Extinction rate of a population with infection, one-way infection and death by isolation

Each site of an infinite chain is empty (0) or holds a particle (1). Strings of adjacent sites change as follows:
1 → 0 at rate 1
10 → 11 and 01 → 11 at rate 0.5 each
10 → 11 at rate 0.25
010 → 000 at rate 0.5
Bound the gap α above the empty state: the supremum of the rates at which the mean particle number decays exponentially from every finite start.

Bounds are rounded outwards (lower ones down, upper ones up). Percentages come from the printed bounds.

Let [w] count the occurrences of a pattern w, with * for any site, and let a prime denote the expected rate of change. Empty sites can be eliminated, as in [10] = [1] − [11]. Then
[1]′ = −0.25[1] − 0.25[11] − 0.5[111]
[11]′ = 1.25[1] − 3.25[11] + 1.25[1*1] − 1.25[111]
[1*1]′ = 1.25[11] − 3[1*1] − 0.25[111] + 1.25[1**1] − 0.25[11*1] − [1111]
[111]′ = 1.25[11] + 1.25[1*1] − 5.5[111] + 0.75[1*11] + 0.5[11*1] − 1.25[1111]

Lower bounds. These equations need not close. It is enough to find a combination F, at least a multiple of the particle number, with F′ ≤ −γF in every finite configuration; then α ≥ γ.
- F = [1] has F′ = −0.25[1] − 0.25[11] − 0.5[111]. On the configurations 1, 11, 101, 111, 1001, 1011, 1101, 1111, −F′/F is 0.25, 0.38, 0.25, 0.58, 0.25, 0.33, 0.33, 0.69. In general −F′ − 0.25F = 0.25[11] + 0.5[111] ≥ 0, so α ≥ 0.25.
- F = 8[1] − [11] = 7[1] + [01] has F′ = −3.25[1] + 1.25[11] − 1.25[1*1] − 2.75[111]. On the configurations 1, 11, 101, 111, 1001, 1011, 1101, 1111, −F′/F is 0.41, 0.35, 0.48, 0.51, 0.41, 0.42, 0.42, 0.59. In general −F′ − 0.35F = 0.45[010] + 1.25[101] + 3.55[111] ≥ 0, so α ≥ 0.35.
- F = 50[1] − 8[11] − 5[1*1] − 3[111] = 34[1] + 11[01] + 5[001] + 8[011] has F′ = −22.5[1] + 3.5[11] + 1.25[1*1] + 2.75[111] − 6.25[1**1] − 2.25[1*11] − 0.25[11*1] + 8.75[1111]. On the configurations 1, 11, 101, 111, 1001, 1011, 1101, 1111, −F′/F is 0.45, 0.45, 0.46, 0.45, 0.51, 0.52, 0.51, 0.45. In general −F′ − 0.44F = 0.04[1] + 0.46[01] + 0.48[011] + 0.95[101] + 6.25[1001] + 8.5[1011] + 6.5[1101] ≥ 0, so α ≥ 0.44.

Upper bounds. Ending the process once its particles span more than 3 sites only speeds the decay. The shapes 1, 11, 101, 111 then have the generator G = [[−2.75,1.25,0,0], [2,−3.25,0,1.25], [3,0,−5.5,1.25], [0,2,1,−4.25]]. The vector f = (19, 28, 18, 22) has −Gf = (17.25, 25.5, 14.5, 19.5) ≤ 0.911f, so α ≤ 0.911. Widths 2, 4, 6, 9, 12 with f optimized give 1.40, 0.689, 0.530, 0.475, 0.4643 (the last in 4 s).

An F with F′ ≥ −γF likewise gives α ≤ γ. Linear programs over the patterns up to each length, verified in integers, give:
length | α ≥ | α ≤ | seconds
1 | 0.250 | 1.00 | 0.2
2 | 0.358 | 0.750 | 0.1
3 | 0.450 | 0.566 | 0.2
4 | 0.4591 | 0.513 | 0.2
5 | 0.4612 | 0.489 | 0.3
6 | 0.4617 | 0.477 | 0.6
8 | 0.4619 | 0.4664 | 9.8

So 0.4619 ≤ α ≤ 0.4643, a width of 0.52% of the upper bound. Counts of single sites reach 54% of the upper bound.